A wire network of six cells at flux 2/5 per square

1 2 3 ·
4 4 4 5
6 4 4 ·

Equal digits mark the unit squares of one cell, and thin wires follow the cells' outlines. With f = 2/5 flux quanta per square, bound the lowest eigenvalue λ of (−i d/ds − a)², where a is the vector potential along a wire and junctions are Kirchhoff. In a superconductor, λ sets the Little–Parks shift of Tc.

Bounds are rounded outwards (lower ones down, upper ones up). Percentages come from the printed bounds.

From the picture's lower left corner, the junctions are at A(1, 3), B(2, 3), C(0, 2), D(1, 2), E(2, 2), F(3, 2), G(0, 1), H(3, 1), I(1, 0). A ring of length P whose flux is δ from an integer costs at least (2πδ/P)². Share out each wire's kinetic energy among rings:

cells enclosed | wires | P | flux | level | share | share×level ≥
1 | AC AD CD | 4 | 2/5 | π²/25 | 1/4 | 0.0986
2 | AB AD BE DE | 4 | 2/5 | π²/25 | 1/4 | 0.0986
3 | BE BF EF | 4 | 2/5 | π²/25 | 1/4 | 0.0986
5 | FH FH′ | 4 | 2/5 | π²/25 | 1/4 | 0.0986
6 | GI GI′ | 4 | 2/5 | π²/25 | 1/4 | 0.0986
4, 6 | CD CG DE EF FH GI′ HI | 10 | 12/5 | 4π²/625 | 3/4 | 0.0473
1, 2, 3, 4, 5 | AB AC BF CG FH′ GI HI | 14 | 18/5 | 4π²/1225 | 1/4 | 0.0080

No wire's shares may exceed 1 in all, and each wire collects share×level from every ring through it. The phase θ is for later.

wire | cells beside it | ℓ | θ = 2πf∫x dy | share used | cost per probability
AB | 2 | 1 | 0 | 1/2 | 0.0986 + 0.0080 = 0.1066
AC | 1 | 2 | 0 | 1/2 | 0.0986 + 0.0080 = 0.1066
AD | 1, 2 | 1 | −4π/5 | 1/2 | 0.0986 + 0.0986 = 0.1972
BE | 2, 3 | 1 | −8π/5 | 1/2 | 0.0986 + 0.0986 = 0.1972
BF | 3 | 2 | −12π/5 | 1/2 | 0.0986 + 0.0080 = 0.1066
CD | 1, 4 | 1 | 0 | 1 | 0.0986 + 0.0473 = 0.1459
CG | 4 | 1 | 0 | 1 | 0.0473 + 0.0080 = 0.0553
DE | 2, 4 | 1 | 0 | 1 | 0.0986 + 0.0473 = 0.1459
EF | 3, 4 | 1 | 0 | 1 | 0.0986 + 0.0473 = 0.1459
FH | 4, 5 | 1 | −12π/5 | 1 | 0.0986 + 0.0473 = 0.1459
FH′ | 5 | 3 | −16π/5 | 1/2 | 0.0986 + 0.0080 = 0.1066
GI | 4, 6 | 2 | −4π/5 | 1/2 | 0.0986 + 0.0080 = 0.1066
GI′ | 6 | 2 | 0 | 1 | 0.0986 + 0.0473 = 0.1459
HI | 4 | 3 | −12π/5 | 1 | 0.0473 + 0.0080 = 0.0553

The cheapest wire bounds the whole, so λ ≥ 0.0553, set by CG and HI. From above, London's trial state has constant modulus. If its phase winds (0, 1, 0, 2, 0, 0) times around the cells, its loop currents 2πj obey Kirchhoff's equations, with lengths as resistances and winding − flux as the source:

4j₁ − j₂ − j₄ = −2/5
−j₁ + 4j₂ − j₃ − j₄ = 1 − 2/5
−j₂ + 4j₃ − j₄ = −2/5
−j₁ − j₂ − j₃ + 10j₄ − j₅ − 2j₆ = 2 − 2
−j₄ + 4j₅ = −2/5
−2j₄ + 4j₆ = −2/5

Thus j ≈ (−0.08685, 0.09577, −0.08685, −0.04319, −0.11080, −0.12160), and Σj×(right side) ≈ 0.2199. Times 4π², over the total length 22, this gives λ ≤ 0.3947. The windings (0, 1, 0, 2, 1, 0) give the next-lowest value, 0.4604.

Solving on each wire gives an exact count. The levels below k² number Σ⌊kℓ/π⌋ plus the negative pivots of the Hermitian matrix with diagonal Σ cot kℓ and off-diagonals −Σexp(iθ)/sin kℓ.

Here every kℓ is below π, so only the pivots count.

k | pivots, A to I | count
0.5211 | 4.07, 3.08, 3.63, 3.32, 3.20, 2.92, 1.52, 1.13, 0.00072 | 0
0.5212 | 4.07, 3.08, 3.63, 3.32, 3.20, 2.92, 1.52, 1.13, −0.00095 | 1

The count gives 0.27154 ≤ λ ≤ 0.27165. The rings reach 20% of that upper bound, and London's exceeds it by 45%.

The three methods at this and other fields:

flux f | rings' bound, best shares | λ | London's bound | windings
1/12 | 0.0275 | 0.0596 to 0.0597 | 0.0633 | (0, 0, 0, 1, 0, 0)
1/6 | 0.0437 | 0.0800 to 0.0801 | 0.0872 | (0, 0, 0, 1, 0, 0)
1/4 | 0.0773 | 0.160 to 0.161 | 0.203 | (0, 0, 0, 2, 0, 0)
1/3 | 0.0409 | 0.214 to 0.215 | 0.332 | (0, 1, 0, 2, 0, 0)
2/5 | 0.0588 | 0.27154 to 0.27165 | 0.395 | (0, 1, 0, 2, 0, 0)
5/12 | 0.0825 | 0.284 to 0.285 | 0.431 | (0, 1, 0, 2, 0, 0)
1/2 | 0.0913 | 0.307 to 0.308 | 0.481 | (0, 1, 0, 3, 0, 0)